Ising model on the close-packed bilayer, with J₁, J₁′, J₂ and h

The infinite close-packed bilayer consists of the integer points (x, y, z) with z = 0 or 1 and x − y ≡ z mod 3, with metric R² = x² + xy + y² + 2z². Each site has a spin σ = ±1, and H = Σ J σᵢσⱼ − Σ h σᵢ, counting each pair once, with couplings labelled by symmetry class.

class | R² | example | pairs per site
1 | 3 | (0,0,0) to (1,1,0), Δz = 0 | 3
1′ | 3 | (0,0,0) to (1,0,1), Δz = ±1 | 3/2
2 | 6 | (0,0,0) to (0,2,1) | 3/2

Bound the ground-state energy per site, E₀, for (J₁, J₁′, J₂, h) = (4, 1, −3, 22), (4, −1, −2, 4), (6, 4, 1, 39), (5, 1, 1, 35), (6, 1, 6, 39) and (1, 1, 1, 7).

With spatial averages M = ⟨σ⟩ and C = ⟨σᵢσⱼ⟩, the energy per site is E = 3J₁C₁ + (3/2)J₁′C₁′ + (3/2)J₂C₂ − hM. An inequality that holds in every state of a small cluster can be averaged over all the cluster's symmetry images. That makes it a linear constraint on these moments in any configuration, periodic or not. Below, a, b, c, … are the values on a cluster's sites, in order, and brackets give the classes of their pairs. Each step adds a constraint that the last optimum violates, and minimizes E again. The steps were picked from a wider search, with the final certificate known.

For (4, 1, −3, 22), E = −22M + 12C₁ + (3/2)C₁′ − (9/2)C₂. Term by term, E ≥ −40 at the moments (M, C₁, C₁′, C₂) = (1, −1, −1, 1).
On the pair a (0,0,0), b (1,1,0) [in class 1], L₁ = ⟨(1−a)(1−b)⟩ = 1 − 2M + C₁ ≥ 0. It was −2 at the last optimum; now linear programming gives E ≥ −18 at (0, −1, −1, 1).
On the equilateral triangle a (0,0,0), b (1,1,0), c (1,0,1) [ab in class 1; ac, bc in 1′], ⟨(a+b+c)²⟩ = 3 + 2C₁ + 4C₁′ ≥ 1, as the sum is odd, so L₂ = 1 + C₁ + 2C₁′ ≥ 0. It was −2; now E ≥ −33/2 at (0, −1, 0, 1).
On (0,0,0), (1,1,0), (0,2,1) [ab in 1; bc in 1′; ac in 2], (a+b−c)² ≥ 1 gives L₃ = 1 + C₁ − C₁′ − C₂ ≥ 0. It was −1; now E ≥ −49/3 at (1/3, −1/3, −1/3, 1).
On the regular tetrahedron a (2,−1,0), b (0,0,0), c (1,1,0), d (1,0,1) [ab, ac, bc in 1; ad, bd, cd in 1′], ⟨(a+b+c+d−1)²⟩ = 5 − 8M + 6C₁ + 6C₁′ ≥ 1, so L₄ = 2 − 4M + 3C₁ + 3C₁′ ≥ 0. It was −4/3; now E ≥ −31/2 at (1/2, 0, 0, 1).
The certificate is E + 31/2 = (39/4)L₁ + (3/8)L₃ + (5/8)L₄ + (33/8)(1 − C₂), in which no term is negative. From above, a search of periodic cells suggests σ = −1 only at (0,0,0), (0,2,1), with periods (2,2,0), (−2,4,0) (8-site cell). Per cell 12 of 24, 6 of 12 and 0 of 12 pairs are antiparallel, which matches the optimum, so E₀ = −31/2.
Relative to the ordering energy (a uniformly random configuration’s energy minus this one’s), 31/2, the gap went 158%, 16%, 6.5%, 5.4%, 0, and dropping one constraint reopens it to 48% (L₁), 3.2% (L₃) or 5.4% (L₄). For general couplings the multipliers are (3h − 6J₁ − 3J₁′)/4 on L₁, (18J₁ − 3J₁′ − 3h)/8 on L₃, (6J₁ + 3J₁′ − h)/8 on L₄ and (3J₁′ + 3h − 18J₁ − 12J₂)/8 on (1 − C₂). Varying J₂ alone, the proof holds for J₂ ≤ −1/4.

For (4, −1, −2, 4), E = −4M + 12C₁ − (3/2)C₁′ − 3C₂. With L₁ to L₄, E ≥ −23/2 at (0, −1, 1/3, −1/3).
On (0,0,0), (1,1,0), (−1,2,0) [all pairs in class 1], (a+b+c)² ≥ 1 gives L₅ = 1 + 3C₁ ≥ 0. It was −2; now E ≥ −43/6 at (1/3, −1/3, 1/9, 5/9).
On the tetrahedron a (0,0,0), b (1,1,0), c (−1,2,0), d (1,0,1) [ab, ac, bc in 1; ad, bd in 1′; cd in 2], ⟨(a+b+c−d−1)²⟩ = 5 − 4M + 6C₁ − 4C₁′ − 2C₂ ≥ 1, so L₆ = 2 − 2M + 3C₁ − 2C₁′ − C₂ ≥ 0. It was −4/9; now E ≥ −69/10 at (1/5, −1/3, −1/15, 11/15).
On a (0,0,0), b (1,1,0), c (−1,2,0), d (1,0,1), e (0,2,1) [ab, ac, bc, de in 1; ad, bd, be, ce in 1′; ae, cd in 2], ⟨(a+b+c−d−e)²⟩ = 5 + 8C₁ − 8C₁′ − 4C₂ ≥ 1, so L₇ = 1 + 2C₁ − 2C₁′ − C₂ ≥ 0. It was −4/15; now E ≥ −13/2 at (0, −1/3, −1/3, 1).
The certificate is E + 13/2 = (3/4)L₂ + L₄ + (3/4)L₅ + 3L₇. Take σ = −1 only where x + y ≡ 0 mod 2 (4-site cell). Per cell 8 of 12, 4 of 6 and 0 of 6 pairs are antiparallel, which matches the optimum, so E₀ = −13/2.
Relative to the ordering energy, 13/2, the gap went 77%, 10%, 6.2%, 0, and dropping one constraint reopens it to 21% (L₄), 23% (L₅) or 6.2% (L₇). Dropping just L₂ costs nothing. The simpler choice of σ = +1 everywhere has moments (1, 1, 1, 1), so the certificate's nonzero terms are L₂ = 4, L₄ = 4 and L₅ = 4, and it lies (3/4)·4 + 4 + (3/4)·4 = 10 above the lower bound.

For (6, 4, 1, 39), E = −39M + 18C₁ + 6C₁′ + (3/2)C₂. With L₁ to L₇, E ≥ −49/2 at (1, 1, −1/3, −1).
On (0,0,0), (1,0,1) [in class 1′], L₈ = ⟨(1−a)(1−b)⟩ = 1 − 2M + C₁′ ≥ 0. It was −4/3; now E ≥ −21 at (1/2, 0, 0, −1).
On (0,0,0), (0,2,1) [in class 2], L₉ = ⟨(1−a)(1−b)⟩ = 1 − 2M + C₂ ≥ 0. It was −1; now E ≥ −39/2 at (1/2, 0, 0, 0).
On the sites of L₇, ⟨(a+b+c+d+e−2)²⟩ = 9 − 20M + 8C₁ + 8C₁′ + 4C₂ ≥ 1, so L₁₀ = 2 − 5M + 2C₁ + 2C₁′ + C₂ ≥ 0. It was −1/2; now E ≥ −75/4 at (1/2, 0, 0, 1/2).
On the regular octahedron a (0,0,0), b (1,1,0), c (−1,2,0), d (1,0,1), e (−1,1,1), f (0,2,1) [ab, ac, bc, de, df, ef in 1; ad, ae, bd, bf, ce, cf in 1′; af, be, cd in 2], ⟨(a+b+c+d+e+f−3)²⟩ = 15 − 36M + 12C₁ + 12C₁′ + 6C₂ ≥ 1, so L₁₁ = 7 − 18M + 6C₁ + 6C₁′ + 3C₂ ≥ 0. It was −1/2; now E ≥ −37/2 at (1/2, 0, 0, 2/3).
The certificate is E + 37/2 = (51/4)L₁ + (3/4)L₄ + (3/4)L₈ + (1/2)L₁₁. Take σ = −1 only where y + 2z ≡ 0 mod 4 (8-site cell). Per cell 12 of 24, 6 of 12 and 2 of 12 pairs are antiparallel, which matches the optimum, so E₀ = −37/2.
Relative to the ordering energy, 37/2, the gap went 32%, 14%, 5.4%, 1.4%, 0, and dropping one constraint reopens it to 5.4% (L₁), 5.4% (L₄), 1.1% (L₈) or 1.4% (L₁₁). As C₁′ = −(3/4)L₁ + (1/4)L₄ + (1/4)L₈, any configuration within ε of E₀ has −(1/17)ε ≤ C₁′ ≤ (1/3)ε.

For (5, 1, 1, 35), E = −35M + 15C₁ + (3/2)C₁′ + (3/2)C₂. With L₁ to L₁₁, E ≥ −52/3 at (2/3, 1/3, 1/3, 1/3).
The certificate is E + 52/3 = (29/2)L₁ + L₈ + (5/4)L₉ + (1/12)L₁₁. Take σ = −1 only where 3x + z ≡ 1 mod 9 (6-site cell). Per cell 6 of 18, 3 of 9 and 3 of 9 pairs are antiparallel, which matches the optimum, so E₀ = −52/3.
Relative to the ordering energy, 52/3, dropping one constraint reopens the gap to 14% (L₁), 3.8% (L₈), 9.6% (L₉) or 0.38% (L₁₁). For general couplings the multipliers are (h − 3J₁′ − 3J₂)/2 on L₁, (h − 6J₁ − 3J₂)/2 on L₈, (3J₂ + h − 6J₁ − 3J₁′)/4 on L₉ and (6J₁ + 3J₁′ + 3J₂ − h)/12 on L₁₁. Varying J₂ alone, the proof holds for 2/3 ≤ J₂ ≤ 5/3. Below 2/3 the structure is beaten by σ = +1 everywhere, with moments (1, 1, 1, 1). Above 5/3 it is beaten by σ = −1 only at (0,0,0), (1,3,1), with periods (2,2,0), (−2,4,0) (8-site cell), with moments (1/2, 0, 1/3, 0).

For (6, 1, 6, 39), E = −39M + 18C₁ + (3/2)C₁′ + 9C₂. With L₁ to L₁₁, E ≥ −43/2 at (1/3, −1/3, 1/3, −1/3).
On the sites of L₄, ⟨(a+b+c−d−1)²⟩ = 5 − 4M + 6C₁ − 6C₁′ ≥ 1, so L₁₂ = 2 − 2M + 3C₁ − 3C₁′ ≥ 0. It was −2/3; now E ≥ −59/3 at (1/3, −2/9, 2/9, −1/3).
On a (2,−1,0), b (0,0,0), c (3,0,0), d (1,1,0), e (−1,2,0), f (2,2,0), g (0,3,0), k (3,−1,1), l (1,0,1), m (−1,1,1), o (2,1,1), p (0,2,1), r (1,3,1), add these lines, whose means follow the arrows:
  −3(a + b + c + e + f + g + k + m + r) − 4(l + o + p) − 5d → −44M
  ab + ac + ad + bd + be + cd + cf + de + df + dg + eg + fg + kl + ko + lm + lo + lp + mp + op + or + pr → 21C₁
  ak + bm + ck + em + fr + gr → 6C₁′
  ao + bp + cl + dk + dm + dr + el + fp + go → 9C₂
Over 2¹³ states the least sum is −20, so L₁₃ = 20 − 44M + 21C₁ + 6C₁′ + 9C₂ ≥ 0. It was −1; now E ≥ −19 at (1/2, 0, 1/3, 0).
The certificate is E + 19 = (3/8)L₁ + (21/8)L₉ + (11/12)L₁₂ + (17/24)L₁₃. Take σ = −1 only at (0,0,0), (1,3,1), with periods (2,2,0), (−2,4,0) (8-site cell). Per cell 12 of 24, 4 of 12 and 6 of 12 pairs are antiparallel, which matches the optimum, so E₀ = −19.
Relative to the ordering energy, 19, the gap went 13%, 3.5%, 0, and dropping one constraint reopens it to 22% (L₉), 3.3% (L₁₂) or 3.5% (L₁₃). Dropping just L₁ costs nothing. As M = 1/2 − (9/8)L₁ − (3/8)L₉ + (1/12)L₁₂ + (1/24)L₁₃, any configuration within ε of E₀ has 1/2 − 3ε ≤ M ≤ 1/2 + (1/11)ε.

For (1, 1, 1, 7), E = −7M + 3C₁ + (3/2)C₁′ + (3/2)C₂. With L₁ to L₁₃, E ≥ −46/15 at (1/3, −7/45, 7/45, −1/3).
On a (1,−2,0), b (2,−1,0), c (0,0,0), d (3,0,0), e (1,1,0), f (−1,2,0), g (2,2,0), k (0,3,0), l (2,−2,1), m (0,−1,1), o (3,−1,1), p (1,0,1), r (−1,1,1), s (2,1,1), t (0,2,1), u (1,3,1), add:
  −3(a + d + f + g + k + l + m + o + r + u) − 5(b + c + s + t) − 7(e + p) → −64M
  ab + ac + bc + bd + be + ce + cf + de + ef + eg + ek + gk + lm + lp + mp + op + os + pr + ps + pt + rt + st + su + tu → 24C₁
  al + am + bl + bo + bp + cm + cp + cr + do + ds + es + et + fr + ft + gs + gu + kt + ku → 18C₁′
  ap + bm + bs + cl + ct + dp + eo + er + eu + fp + gt + ks → 12C₂
Over 2¹⁶ states the least sum is −26, so L₁₄ = 13 − 32M + 12C₁ + 9C₁′ + 6C₂ ≥ 0. It was −2/15; now E ≥ −95/31 at (9/31, −19/93, 13/93, −13/31).
On the sites of L₁₄, add:
  −3(a + d + f + g + k + l + m + o + r + u) − 4(b + c + s + t) − 5(e + p) → −56M
  ab + ac + bc + bd + be + ce + cf + de + dg + ef + eg + ek + fk + gk + lm + lo + lp + mp + mr + op + os + pr + ps + pt + rt + st + su + tu → 28C₁
  al + am + do + fr + gu + ku → 6C₁′
  ap + bm + bs + cl + ct + dp + eo + er + eu + fp + gt + ks → 12C₂
Over 2¹⁶ states the least sum is −26, so L₁₅ = 13 − 28M + 14C₁ + 3C₁′ + 6C₂ ≥ 0. It was −8/93; now E ≥ −113/37 at (11/37, −7/37, 5/37, −15/37).
On a cluster of 16 sites, optimized weights (not listed), checked on all 2¹⁶ states, give L₁₆ = 16 − 36M + 17C₁ + 7C₁′ + 8C₂ ≥ 0. It was −8/37; now E ≥ −185/61 at (23/61, −7/61, 13/61, −15/61).
The certificate is E + 185/61 = (9/122)L₉ + (5/61)L₁₄ + (3/122)L₁₅ + (6/61)L₁₆. Take σ = −1 only where x + y ≡ 0 mod 3 (6-site cell). Per cell 12 of 18, 4 of 9 and 4 of 9 pairs are antiparallel, and the moments are (1/3, −1/3, 1/9, 1/9), so −185/61 ≤ E₀ ≤ −3. The gap, (9/122)·(4/9) = 2/61, comes from L₉ = 4/9. The search did not close it.
Relative to the ordering energy, 3, the gap went 2.2%, 2.2%, 1.8%, 1.1%, and dropping one constraint widens it to 3.4% (L₉), 1.3% (L₁₄) or 1.8% (L₁₆). Dropping another loses only 0.037% (L₁₅) of that energy. The simpler choice of σ = −1 only where x + y + z ≡ 0 mod 2 (4-site cell) has moments (0, −1/3, 1/3, −1), so the certificate's nonzero terms are L₁₄ = 6, L₁₅ = 10/3 and L₁₆ = 14/3, and it lies (5/61)·6 + (3/122)·(10/3) + (6/61)·(14/3) = 63/61 above the lower bound.

The searches whose results were kept took 4 s.